Stretching zero-point energy of trifluoromethyl cyanate

Consider the 6 bonds of trifluoromethyl cyanate (SMILES N#COC(F)(F)F), leaving out all other motion: 1 is C–F (1.323 Å, a = 2.12 Å⁻¹); 2 is C–F (1.313 Å, a = 2.12 Å⁻¹); 3 is C–F (1.323 Å, a = 2.13 Å⁻¹); 4 is C–O (1.402 Å, a = 2.15 Å⁻¹); 5 is C–O (1.302 Å, a = 2.18 Å⁻¹); 6 is C–N (1.160 Å, a = 2.19 Å⁻¹). With Δrᵢ a bond's extension and aᵢ its Morse parameter, let xᵢ = aᵢΔrᵢ ∈ ℝ, pᵢ = −i∂/∂xᵢ and yᵢ = 1 − exp(−xᵢ). Wilson's kinetic matrix and B3LYP/def2-SVP force constants, rounded and without couplings under 0.4%, give symmetric matrices g and f. In cm⁻¹, H = p·gp + y·fy, with

p·gp = 10.3(p₁² + p₂²) + 10.4p₃² + 11.4p₄² + 11.7p₅² + 12.5p₆² − 4.4(p₁p₂ + p₂p₃) − 4.2p₁p₃ − 4.5(p₁p₄ + p₃p₄) − 3.6p₂p₄ − 4.7p₄p₅ − 13p₅p₆,
y·fy = 38400y₁² + 41100y₂² + 38000y₃² + 28200y₄² + 45100y₅² + 103000y₆² + 9300(y₁y₂ + y₁y₃ + y₂y₃) + 8800(y₁y₄ + y₂y₄ + y₃y₄) − 1700y₁y₅ + 730y₁y₆ − 1600y₃y₅ + 700y₃y₆ + 4500y₄y₅ − 2700y₄y₆ + 3300y₅y₆.

Bound its lowest eigenvalue E. All claims are about this model, not about experiment.

Bounds, including any figure marked "at least", are rounded outwards (lower ones down, upper ones up); within lower bounds, ε and d·η/2 are rounded up, and the bonds' energies down. The percentages below come from the printed numbers.

Uncoupled, each bond would be a Morse oscillator with energy √(gᵢᵢfᵢᵢ) − gᵢᵢ/4, in all 626.329 + 648.063 + 626.049 + 564.142 + 723.484 + 1131.556 = 4319.623. Since |2gᵢⱼpᵢpⱼ| ≤ ε(gᵢᵢpᵢ² + gⱼⱼpⱼ²) for ε = |gᵢⱼ|/√(gᵢᵢgⱼⱼ), and likewise for f, paying for the cross terms leaves the shares (0.375, 0.406, 0.377, 0.214, 0.258, 0.462) of the gᵢᵢ and (0.599, 0.634, 0.599, 0.511, 0.87, 0.937) of the fᵢᵢ. So E ≥ 297.1 + 329.05 + 297.75 + 186.88 + 343.39 + 745.11 = 2199.28, and with one quantum in bond 4 the next level is at least 2569.4.

Completing a square with any vector field F(x) gives p·gp ≥ div F − F·g⁻¹F. Take F = N(y − η) for a matrix N with diagonal d, so that div F = Σdᵢ(1 − yᵢ), and put η = f⁻¹d/2. What remains is a quadratic form, and

E ≥ tr N − d·η/2 whenever f − Nᵀg⁻¹N ⪰ 0.

For N = diag(438.6, 469.9, 439.6, 347.8, 367.3, 793.7) that matrix has the pivots 14500, 12800, 11000, 12000, 23000, 12.0, and E ≥ 2856.9 − 5.83. The choice N = √(gf) makes the matrix vanish. Its trace is half the sum of the harmonic frequencies 858.4, 1118.9, 1232.8, 1292.6, 1335.5, 2418.3, which before their rounding is at least 4128.22. It has d = (598.90, 623.46, 598.72, 529.85, 672.79, 1104.51) and η = (0.00579, 0.00558, 0.00585, 0.00639, 0.00716, 0.00529), whose unrounded values give d·η/2 ≤ 12.25.

From above, take the product of exp(−bᵢ(1 − mᵢ)xᵢ + bᵢyᵢ), with b = (61.06, 63.17, 60.45, 49.74, 62.09, 90.77) and means ⟨y⟩ = m = (0.00607, 0.0058, 0.00613, 0.00689, 0.00773, 0.00543). Its energy is 2154.62 (kinetic) + 2154.53 (variances) + 13.56 (m·fm). Ritz's method multiplies it by polynomials in y. Each distance below is to the best opposite bound, 4115.97 or 4116.72, relative to the anharmonic correction 12.25.

method | bound | distance | time
N diagonal | ≥ 2851.07 | 10300% | 30 ms
N on bonds that meet (22 entries) | ≥ 4029.2 | 714% | 40 ms
N full (36 entries) | ≥ 4115.97 | 6.1% | 20 ms
degree 0 (1 function) | ≤ 4322.8 | 1690% | 50 ms
degree 2 (28 functions) | ≤ 4142.5 | 217% | 60 ms
degree 4 (210 functions) | ≤ 4120.2 | 35% | 70 ms
degree 6 (924 functions) | ≤ 4117.2 | 10% | 100 ms
degree 8 (3003 functions) | ≤ 4116.72 | 6.1% | 200 ms

Temple's inequality cannot start, since 2569.4 is 1550 below the trial energy. So 4115.97 ≤ E ≤ 4116.72 for trifluoromethyl cyanate, and the uncoupled value is too high by at least 200.

Forcing some entries of N to zero, and maximizing its trace again, shows what the 5 kinds of pair with the largest |NᵢⱼNⱼᵢ| are worth; the loss is the fall in the lower bound. Couplings are relative to the geometric mean of the diagonal, and the correlation of the y's is the Ritz state's.

pairs | bonds | in g | in f | correlation | loss
(5,6) | C–O, C–N | −0.537 | 0.024 | −0.297 | 480
(1,2) | C–F, C–F | −0.214 | 0.117 | −0.157 | 87
(2,3) | C–F, C–F | −0.213 | 0.118 | −0.157 | 86
(4,5) | C–O, C–O | −0.203 | 0.063 | −0.150 | 56
(1,3) | C–F, C–F | −0.203 | 0.122 | −0.155 | 79

Gaps and ratios use the printed bounds unless stated. Intermediate decimals and uncertified values are each rounded from full precision. The final lower bound is that of the full N, kept to eight decimals.